14 + 4 + 3 unequal charges on the sphere S² with the Gaussian core exp(−3r²)

21 classical particles lie on the unit sphere in ℝ³: 14 of kind A with charge q = 1, 4 of kind B with charge q = 2 and 3 of kind C with charge q = 3. A pair at chord distance r has the energy qq′ times exp(−3r²). Enclose the lowest total energy E₀.

Bounds are rounded outwards (lower ones down, upper ones up). Unless stated otherwise, gaps come from the printed bounds.

With t = x·y = 1 − r²/2, two unit charges have f(t) = exp(6t − 6). The zonal polynomials of S² are P₁ = t, P₂ = (3t² − 1)/2, P₃ = (5t³ − 3t)/2, P₄ = (35t⁴ − 30t² + 3)/8, … By the addition theorem, Σ_ij z_i z_j P_k(t_ij) ≥ 0 for any weights z.

First take z = q. Then any h = Σ c_k P_k ≤ f with c₁, c₂, … ≥ 0 gives E₀ ≥ [961c₀ − 57h(1)]/2, as Σq = 31 and Σq² = 57. That is the Delsarte–Yudin problem for M = 961/57 ≈ 16.86 equal particles. If their low multipoles vanished, a particle's partners would have Σ t^j = M⟨t^j⟩ − 1, with the uniform average ⟨t^j⟩, that is −1, 4.6199, −1, 2.3719, −1, 1.4085, … The best h of degree m touches f at the nodes t of their Gauss or Radau rule, with weights w, and proves 28.5 Σ w f. The table uses the unrounded t and w.
m | t (w) | f(t) | lower bound
1 | −0.063 (15.86) | 0.001698 | 0.7
2 | −1 (3.91), 0.244 (11.95) | 6.144×10⁻⁶, 0.01069 | 3.6
3 | −0.614 (7.71), 0.458 (8.15) | 6.228×10⁻⁵, 0.03880 | 9.02
4 | −1 (1.66), −0.367 (7.77), 0.546 (6.43) | 6.144×10⁻⁶, 0.0002748, 0.06545 | 12.05
5 | −0.815 (3.86), −0.158 (6.61), 0.592 (5.39) | 1.859×10⁻⁵, 0.0009596, 0.08642 | 13.46
6 | −1 (0.49), −0.750 (3.84), −0.124 (6.26), 0.597 (5.27) | 6.144×10⁻⁶, 2.755×10⁻⁵, 0.001180, 0.08897 | 13.57

A single h touches f at the same t for all pairs, whatever their charges. Instead give pairs of the kinds a and b their own h_ab = c_ab + Σ G_k[a, b] P_k ≤ f. If the matrices G_k are positive semidefinite, each multipole term T_k = ½ Σ_ij q_i q_j G_k[a_i, a_j] P_k(t_ij) is nonnegative, and E is a constant plus Σ_pairs qq′(f − h_ab) + Σ T_k. A certificate of degree 3, checked in interval arithmetic, is
h_AA = 0.03921 + 0.1259 P₁ + 0.1222 P₂ + 0.0871 P₃
h_AB = 0.03714 + 0.1077 P₁ + 0.1031 P₂ + 0.0649 P₃
h_AC = 0.03454 + 0.0938 P₁ + 0.0881 P₂ + 0.0506 P₃
h_BB = 0.03421 + 0.0922 P₁ + 0.0872 P₂ + 0.0488 P₃
h_BC = 0.03123 + 0.0802 P₁ + 0.0744 P₂ + 0.0381 P₃
h_CC = 0.0283 + 0.07 P₁ + 0.0636 P₂ + 0.0298 P₃
The G_k pass an exact positivity test, with determinants 8.0×10⁻¹⁰, 1.6×10⁻⁹, 1.8×10⁻⁹. The constant is qq′c_ab for each pair, less ½q² Σ_k G_k[a, a] for each particle:
E₀ ≥ 91 × 0.03921 + 112 × 0.03714 + 126 × 0.03454 + 24 × 0.03421 + 72 × 0.03123 + 27 × 0.0283 − 7 × 0.3352 − 8 × 0.2282 − 13.5 × 0.1634 = 9.53563.

Semidefinite programs give the best certificates. The middle columns are the dual optimum's nearest shell with at least 0.05 partners, as t (partners), and are uncertified.
degree | A around A | A around B | A around C | B around B | B around C | C around C | lower bound | seconds
1 | −0.017 (13) | −0.046 (14) | −0.07 (14) | −0.075 (3) | −0.099 (4) | −0.123 (2) | 0.7 | 0.1
2 | 0.307 (10.28) | 0.266 (10.18) | 0.233 (9.79) | 0.225 (2.62) | 0.192 (2.88) | 0.159 (2) | 3.7 | 0.2
3 | 0.543 (7.43) | 0.487 (7) | 0.439 (5.38) | 0.434 (0.94) | 0.388 (2.88) | 0.344 (1.39) | 9.55 | 0.2
5 | 0.725 (5.01) | 0.626 (2.69) | 0.529 (4.14) | 0.559 (2.61) | 0.484 (1.22) | 0.423 (1.81) | 14.667 | 0.4
8 | 0.763 (4.46) | 0.633 (1.87) | 0.551 (1.62) | 0.574 (2.07) | 0.511 (2.16) | 0.456 (2) | 15.2499 | 0.7
13 | 0.767 (4.34) | 0.629 (1.88) | 0.544 (1.67) | 0.577 (2.07) | 0.511 (2.15) | 0.457 (2) | 15.2558 | 1.1
22 | 0.767 (4.31) | 0.629 (1.89) | 0.546 (1.64) | 0.577 (2.06) | 0.512 (2.15) | 0.456 (2) | 15.2571 | 2.1

The best of 800 numerical descents (point group C1) has its nearest pairs in these ranges (up to four in a row).
pairs | t (partners) | energy of all such pairs
A around A | 0.81 to 0.65 (4.14), 0.48 (0.14), 0.41 to −0.04 (4.86), −0.13 to −0.15 (0.29) | 7.3577
A around B | 0.69 to 0.58 (2), 0.23 (0.25), 0.16 to 0.05 (2), −0.06 to −0.18 (2) | 2.0828
A around C | 0.6 to 0.57 (2.67), 0.06 to −0.06 (3.67), −0.13 (0.33), −0.37 to −0.44 (2) | 2.1060
B around B | 0.59 to 0.54 (2), −0.15 (0.5), −0.21 (0.5) | 1.2765
B around C | 0.52 to 0.49 (2), −0.21 (0.33), −0.28 to −0.33 (1), −0.53 (0.33) | 1.8586
C around C | 0.45 (1.33), −0.39 (0.67) | 0.6676
So 15.2571 ≤ E₀ ≤ 15.3492. Relative to the upper bound, the gap is 12% with a single h of degree 6, and with matrices 95% at degree 1, 76% at 2, 38% at 3, 4.4% at 5, 0.65% at 8, 0.61% at 13 and 0.60% at 22.

From unrounded values, the last gap comes from T₃ (18%), f − h on AC pairs (16%), f − h on AB pairs (10%), f − h on BC pairs (8%) and other terms, each no larger (48% in all). In the degree-22 certificate, the top eigenvectors of G₁, G₂, …, times the charges, weight a C 2.27, 2.13, 1.89, 1.46, 0.79, −0.1, −1.07 times as much as an A, against the charge ratio 3.